Ising model on the centred rectangular lattice: how to share the energy among clusters

The infinite centred rectangular lattice consists of the integer points (x, y) with x + y even, with metric R² = x² + 2y². Each site has a spin σ = ±1, and H = Σ J σᵢσⱼ − Σ h σᵢ, counting each pair once, with couplings labelled by symmetry class.

class | R² | example | pairs per site
1 | 3 | (0,0) to (1,1) | 2
2 | 4 | (0,0) to (2,0) | 1
3 | 8 | (0,0) to (0,2) | 1
5 | 12 | (0,0) to (2,2) | 2

Bound the ground-state energy per site, E₀, for (J₁, J₂, J₃, J₅, h) = (3, 3, 1, 2, 9), (6, 2, 1, −1, 14) and (3, −2, 1, 2, 12).

With spatial averages M = ⟨σ⟩ and C = ⟨σᵢσⱼ⟩, the energy per site is E = 2J₁C₁ + J₂C₂ + J₃C₃ + 2J₅C₅ − hM. If a cluster's energy ε averages to E over its symmetry images, then E₀ ≥ min ε. Equal shares divide each coefficient by the number of such terms in the cluster. Optimized shares, from a linear program, move weight between terms that are congruent under the lattice's symmetries. Consistent marginals also allow differences of congruent products that are not in H, which average to zero too. Every bound is checked exactly on all states. The clusters need not be nested, and a site's letter also stands for its value.

sites | cluster | terms in M, C₁, C₂, C₃, C₅ | states up to symmetry
5 | a (0,0), b (2,0), c (1,1), d (0,2), e (2,2) | 5, 4, 2, 2, 2 | 14
6 | a (0,0), b (2,0), c (−1,1), d (3,1), e (0,2), f (2,2) | 6, 4, 2, 2, 2 | 24
8 | a (0,−2), b (2,−2), c (1,−1), d (0,0), e (2,0), f (1,1), g (0,2), k (2,2) | 8, 8, 3, 5, 4 | 84
9 | a (1,−1), b (0,0), c (2,0), d (−1,1), e (1,1), f (3,1), g (0,2), k (2,2), l (1,3) | 9, 12, 4, 4, 6 | 168
12 | a (0,−2), b (2,−2), c (−1,−1), d (1,−1), e (3,−1), f (0,0), g (2,0), k (−1,1), l (1,1), m (3,1), o (0,2), p (2,2) | 12, 16, 7, 7, 8 | 1104

The 5-site cluster can be checked by hand. The table below lists its states up to symmetry, with their sums of the terms in M, C₁, C₂, C₃, C₅, and their energies.
For (3, 3, 1, 2, 9), equal shares for (M, C₁, C₂, C₃, C₅) are (−9/5, 3/2, 3/2, 1/2, 2), which gives ε₁ ≥ −39/5. Adding −(3/10)(a + b + d + e) + (6/5)c, which averages to 0, gives ε₁′ ≥ −33/5.
For (6, 2, 1, −1, 14), equal shares are (−14/5, 3, 1, 1/2, −1), which gives ε₂ ≥ −97/5. Adding (29/30)(a + b + d + e) − (58/15)c, which averages to 0, gives ε₂′ ≥ −35/3.
For (3, −2, 1, 2, 12), equal shares are (−12/5, 3/2, −1, 1/2, 2), which gives ε₃ ≥ −51/5. Adding (1/15)(a + b + d + e) − (4/15)c, which averages to 0, gives ε₃′ ≥ −29/3.

abcde | sums of its terms | 10ε₁ | 5ε₁′ | 10ε₂ | 3ε₂′ | 10ε₃ | 3ε₃′
+++++ | 5, 4, 2, 2, 2 | 50 | 25 | −10 | −3 | −30 | −9
++++− | 3, 2, 0, 0, 0 | −24 | −9 | −24 | −13 | −42 | −13
+++−− | 1, 0, 2, −2, −2 | −38 | −13 | 2 | −11 | −94 | −29
++−++ | 3, −4, 2, 2, 2 | −34 | −29 | −194 | −35 | −102 | −29
++−+− | 1, −2, 0, 0, 0 | −48 | −33 | −88 | −9 | −54 | −15
++−−− | −1, 0, 2, −2, −2 | −2 | −7 | 58 | 29 | −46 | −13
+−++− | 1, 0, −2, 2, −2 | −78 | −33 | −18 | −17 | −34 | −11
+−+−+ | 1, 0, −2, −2, 2 | −18 | −3 | −78 | −35 | 26 | 7
+−+−− | −1, −2, 0, 0, 0 | −12 | 3 | −32 | −27 | −6 | −3
+−−+− | −1, 0, −2, 2, −2 | −42 | −27 | 38 | 23 | 14 | 5
+−−−+ | −1, 0, −2, −2, 2 | 18 | 3 | −22 | 5 | 74 | 23
+−−−− | −3, 2, 0, 0, 0 | 84 | 39 | 144 | 49 | 102 | 31
−−+−− | −3, −4, 2, 2, 2 | 74 | 49 | −26 | −31 | 42 | 11
−−−−− | −5, 4, 2, 2, 2 | 230 | 115 | 270 | 81 | 210 | 63

For (3, 3, 1, 2, 9), take σ = −1 only where x ≡ 0 mod 3 (3-site cell). Its moments (M, C₁, C₂, C₃, C₅) are (1/3, −1/3, −1/3, 1, −1/3), so E₀ ≤ −19/3. The table gives a lowest state of each cluster under equal shares, and its lower bounds. Gaps, in brackets, are relative to the ordering energy (a uniformly random configuration’s energy minus this one’s), 19/3. An entry “same” repeats the bound to its left.

sites | lowest state | equal | optimized | marginals
5 | +−++− | −39/5 (23%) | −33/5 (4.2%) | same
6 | +−−++− | −12 (89%) | same | same
8 | +−++−++− | −33/4 (30%) | −33/5 (4.2%) | −19/3
9 | ++−−+−+−+ | −7 (11%) | −19/3 | same
12 | +++−+−−+−+++ | −53/7 (20%) | −19/3 | same

So E₀ = −19/3. On 5 sites equal shares pick +−++−, which, averaged over the cluster's symmetries, gives ⟨c⟩ = 1 but ⟨a⟩ = 0, although these are congruent. On 8 sites optimized shares still allow ++−+−++− (1/5), ++−+−−++ (1/10), +−++−++− (1/2) and +−−++−+− (1/5), which give ⟨cdf⟩ = 1/5 but ⟨acd⟩ = 3/5.

For (6, 2, 1, −1, 14), take σ = −1 only where x ≡ 0 mod 2 (2-site cell). Its moments are (0, −1, 1, 1, 1), so E₀ ≤ −11. Gaps, in brackets, are relative to the ordering energy, 11. Consistent marginals gain nothing over optimized shares on these clusters.

sites | lowest state | equal | optimized
5 | ++−++ | −97/5 (76%) | −35/3 (6.1%)
6 | ++−−++ | −47/3 (42%) | −35/3 (6.1%)
8 | ++−++−++ | −18 (64%) | −11
9 | +−−+++−−+ | −113/9 (14%) | −11
12 | ++−−−++−−−++ | −11 | same

So E₀ = −11.

For (3, −2, 1, 2, 12), take σ = −1 only where y ≡ 0 mod 3 (3-site cell). Its moments are (1/3, −1/3, 1, −1/3, −1/3), so E₀ ≤ −29/3. Gaps, in brackets, are relative to the ordering energy, 29/3. Consistent marginals gain nothing over optimized shares on these clusters.

sites | lowest state | equal | optimized
5 | ++−++ | −51/5 (5.5%) | −29/3
6 | ++++−− | −11 (14%) | −29/3
8 | +++−−+++ | −63/5 (30%) | −29/3
9 | +−−+++++− | −59/6 (1.7%) | −29/3
12 | +++++−−+++++ | −71/7 (4.9%) | −29/3

So E₀ = −29/3.

The linear programs for the two largest clusters took 0.07 s on 9 sites and 0.8 s on 12 sites.